A pentagon in the magnetic field B = 1.5

The vertices are (0, 0), (5, 0), (6, 1), (5, 3) and (3, 3). Bound the lowest eigenvalue λ₁ of the continuum (−i∇ − A)², with curl A = B and hard walls.

Bounds, including that on |A|, are rounded outwards (lower ones down, upper ones up). Percentages come from the printed bounds.

The flux is 1.5×12/2π = 2.86 quanta. Take A = B(0.1x − 0.6y + 0.3, 0.4x − 0.1y − 1.2).

corner | A/B | squared
(0, 0) | (0.3, −1.2) | 1.53
(5, 0) | (0.8, 0.8) | 1.28
(6, 1) | (0.3, 1.1) | 1.3
(5, 3) | (−1, 0.5) | 1.25
(3, 3) | (−1.2, −0.3) | 1.53

So |A| ≤ 1.24B, and by the triangle inequality no √λₙ moves faster than 1.24 per unit of B. If the bound so carried for level n exceeds Ritz value n − 1, Lehmann–Goerisch restores tight lower bounds below n. Each step thus spends at least one level. At B = 0, where Lehmann–Goerisch starts the chain from Liu's bound on a higher level, 1.8354 ≤ λ₁ ≤ 1.8355. Each row carries one bound to the next field, checks it against the Ritz value below it, and encloses λ₁ there.

at the old B | new B | carried bound | Ritz | λ₁
λ₁₉ ≥ 25.23 | 0.08 | (√25.23 − 0.0992)² ≥ 24.24 | λ₁₈ ≤ 23.78 | 1.836 to 1.837
λ₁₈ ≥ 23.59 | 0.1 | (√23.59 − 0.0248)² ≥ 23.34 | λ₁₇ ≤ 22.94 | 1.837 to 1.838
λ₁₇ ≥ 22.73 | 0.15 | (√22.73 − 0.062)² ≥ 22.14 | λ₁₆ ≤ 21.79 | 1.839 to 1.840
λ₁₆ ≥ 21.62 | 0.26 | (√21.62 − 0.1364)² ≥ 20.37 | λ₁₅ ≤ 20.15 | 1.847 to 1.848
λ₁₅ ≥ 20.00 | 0.33 | (√20.00 − 0.0868)² ≥ 19.23 | λ₁₄ ≤ 19.03 | 1.854 to 1.855
λ₁₄ ≥ 18.90 | 0.36 | (√18.90 − 0.0372)² ≥ 18.57 | λ₁₃ ≤ 18.46 | 1.857 to 1.858
λ₁₃ ≥ 18.27 | 0.45 | (√18.27 − 0.1116)² ≥ 17.32 | λ₁₂ ≤ 17.24 | 1.870 to 1.871
λ₁₂ ≥ 17.07 | 0.6 | (√17.07 − 0.186)² ≥ 15.56 | λ₁₁ ≤ 15.45 | 1.896 to 1.897
λ₁₁ ≥ 15.35 | 0.72 | (√15.35 − 0.1488)² ≥ 14.20 | λ₁₀ ≤ 14.12 | 1.923 to 1.924
λ₁₀ ≥ 14.01 | 0.79 | (√14.01 − 0.0868)² ≥ 13.36 | λ₉ ≤ 13.24 | 1.941 to 1.942
λ₉ ≥ 13.19 | 0.95 | (√13.19 − 0.1984)² ≥ 11.78 | λ₈ ≤ 11.73 | 1.988 to 1.989
λ₈ ≥ 11.64 | 1.1 | (√11.64 − 0.186)² ≥ 10.40 | λ₇ ≤ 10.35 | 2.039 to 2.040
λ₇ ≥ 10.29 | 1.16 | (√10.29 − 0.0744)² ≥ 9.818 | λ₆ ≤ 9.731 | 2.062 to 2.063
λ₆ ≥ 9.711 | 1.49 | (√9.711 − 0.4092)² ≥ 7.328 | λ₅ ≤ 7.239 | 2.204 to 2.206
λ₅ ≥ 7.222 | 1.5 | (√7.222 − 0.0124)² ≥ 7.155 | λ₄ ≤ 7.050 | 2.20980 to 2.20985

After 15 steps with 506 quintic functions (3.7 s), 2.20980 ≤ λ₁ ≤ 2.20985, a width of 0.013% of the magnetic shift, which is about 2.20985 − 1.8354 = 0.37445. Also 3.489 ≤ λ₂ ≤ 3.490 and 5.169 ≤ λ₃ ≤ 5.171. The Landau bound λ₁ ≥ B reaches 68% of λ₁, and the diamagnetic bound, which is the field-free 1.8354, reaches 83%. Uncertified, the field-free state has the position covariance C ≈ [0.507, 0.041; 0.041, 0.278], so its shift B² det C/tr C ≈ 0.399 in the best linear gauge is 1.07 times the true one.